Bounds on the charge gap of an acyclic C₁₁H₁₃ radical in the Hubbard model

The molecule is C₁₁H₁₃, with the SMILES [CH2]C(C=CC=C)=C(C=C)C=C. Its 11 carbons, numbered in that order, have one π orbital each, and the 10 bonds are 1–2–3–4–5–6, 7–8–9, 10–11, 2–7 and 7–10. The Hamiltonian is H = −t Σ hᵢⱼ + U Σ nᵢ↑nᵢ↓, where hᵢⱼ = Σσ (c†ᵢσ cⱼσ + h.c.) hops along a bond. Here t = 1 and U = 4, so energies are in units of t.

E(N) is the lowest energy of this finite lattice model with N π electrons and any spin. We bound Δ = E(12) + E(10) − 2E(11), the model's ionization energy less its electron affinity.

Bounds are rounded outwards (lower ones down, upper ones up). Differences and percentages come from the printed numbers.

The Hückel levels are ±2.154, ±1.650, ±1.188, ±1, ±0.474 and 0, so 11 free electrons leave an open shell, with one in the orbital at 0. Atom by atom, the frontier orbital is (0.50, 0, 0, 0, 0, 0, −0.50, 0, 0.50, 0, 0.50) at 0. The graph is bipartite, so particle–hole symmetry gives E(12) = E(10) + 4.

energy | N = 10 | N = 11 | N = 12 | second difference
free electrons | −12.932 | −12.932 | −12.932 | 0.000
least interaction energy | 0 | 0 | 4 | 4
best determinant found (upper bounds) | −5.506 | −4.665 | −1.506 | 2.318
Lanczos vector (upper bounds) | −7.023 | −5.828 | −3.023 | 1.610

The Lanczos vectors have spins 0, 1/2 and 0. To prove Δ > 0, lower bounds on E(10) and E(12) must add up to more than 2×(−5.828) = −11.656. For each N we minimize ⟨H⟩ over moments for which ⟨A†B⟩ is a positive semidefinite matrix and ⟨A†(Σnᵢ − N)⟩ = 0, averaging over the symmetry (8↔10, 9↔11), and verify the dual solution in interval arithmetic. For N = 11 every multiplet has a member with total Sᶻ = ½, so that is fixed too. Rung 0 draws A and B from 1, cᵢσ, nᵢ, nᵢ↑nᵢ↓, cᵢ↑cᵢ↓ and the spins Sᵢ, and each later rung adds a family, all together with adjoints, spin-rotated images and i ↔ j.

rung | added | most moments | seconds | E(10) ≥ | E(11) ≥ | E(12) ≥ | Δ ≥ | Δ ≤
0 | – | 328 | 0.6 | −12.933 | −12.933 | −8.933 | −10.210 | 15.820
1 | nᵢ↓cᵢ↑ on the 11 atoms | 443 | 0.7 | −8.111 | −6.649 | −4.111 | −0.566 | 3.252
2 | Sᶻᵢcⱼ↑ + S⁻ᵢcⱼ↓ on the 10 bonds | 814 | 2.5 | −7.547 | −6.173 | −3.547 | 0.562 | 2.300
3 | Sᶻᵢcₖ↑ + S⁻ᵢcₖ↓ on the 11 pairs i, k two bonds apart | 1461 | 9.5 | −7.379 | −6.009 | −3.379 | 0.898 | 1.972
4 | c†ᵢσ cⱼσ′ and cᵢσ cⱼσ′ on the 10 bonds | 1903 | 17 | −7.365 | −6.003 | −3.365 | 0.926 | 1.960
5 | c†ⱼ↓cᵢ↑cᵢ↓ on the 10 bonds | 2603 | 35 | −7.289 | −5.984 | −3.289 | 1.078 | 1.922
6 | nᵢcⱼ↑ on the 10 bonds | 3475 | 85 | −7.208 | −5.949 | −3.208 | 1.240 | 1.852

Rung 2 is the first to prove Δ > 0. By the last, 11 electrons are favoured over both 10 and 12 for every chemical potential between −5.828 + 7.208 = 1.380 and −3.208 + 5.828 = 2.620. Rung 2 shows that the determinants' 2.318 is too high. The last brackets on the three energies are 0.185, 0.121 and 0.185 wide, which makes that on Δ 0.612 wide, or 38% of the trial states' |Δ|.

Rung 5 gives these bounds when it is told less about the sector.

rung 5 with | E(10) ≥ | E(11) ≥ | E(12) ≥ | Δ ≥ | Δ ≤
no condition on Sᶻ | −7.289 | −6.015 | −3.289 | 1.078 | 1.984
only ⟨Σnᵢ⟩ = N | −7.289 | −6.015 | −3.289 | 1.078 | 1.984

These are some of the last rung's uncertified moments, with the symmetry-averaged trial states' in brackets.

moment | N = 10 | N = 11 | N = 12
⟨n₁⟩ | 0.909 (0.888) | 1.000 (1.000) | 1.091 (1.112)
⟨n₂⟩ | 0.870 (0.874) | 1.000 (1.000) | 1.130 (1.126)
⟨n₃⟩ | 0.916 (0.966) | 1.000 (1.000) | 1.084 (1.034)
⟨n₄⟩ | 0.917 (0.961) | 1.000 (1.000) | 1.083 (1.039)
⟨n₅⟩ | 0.953 (0.987) | 1.000 (1.000) | 1.048 (1.013)
⟨n₆⟩ | 0.959 (0.988) | 1.000 (1.000) | 1.042 (1.012)
⟨n₇⟩ | 0.815 (0.754) | 1.000 (1.000) | 1.185 (1.246)
Σ⟨nᵢ↑nᵢ↓⟩ | 0.775 (0.821) | 0.989 (1.005) | 1.775 (1.821)

For other values of U rung 4 gives:

U | E(10) | E(11) | E(12) | Δ ≥ | trial Δ | Δ ≤
1 | [−10.891, −10.854] | [−10.520, −10.485] | [−9.891, −9.854] | 0.188 | 0.262 | 0.332
2 | [−9.353, −9.221] | [−8.614, −8.517] | [−7.353, −7.221] | 0.328 | 0.592 | 0.786
8 | [−5.463, −4.970] | [−3.479, −3.337] | [2.537, 3.030] | 3.748 | 4.734 | 5.018
16 | [−4.140, −3.627] | [−1.804, −1.739] | [11.860, 12.373] | 11.198 | 12.224 | 12.354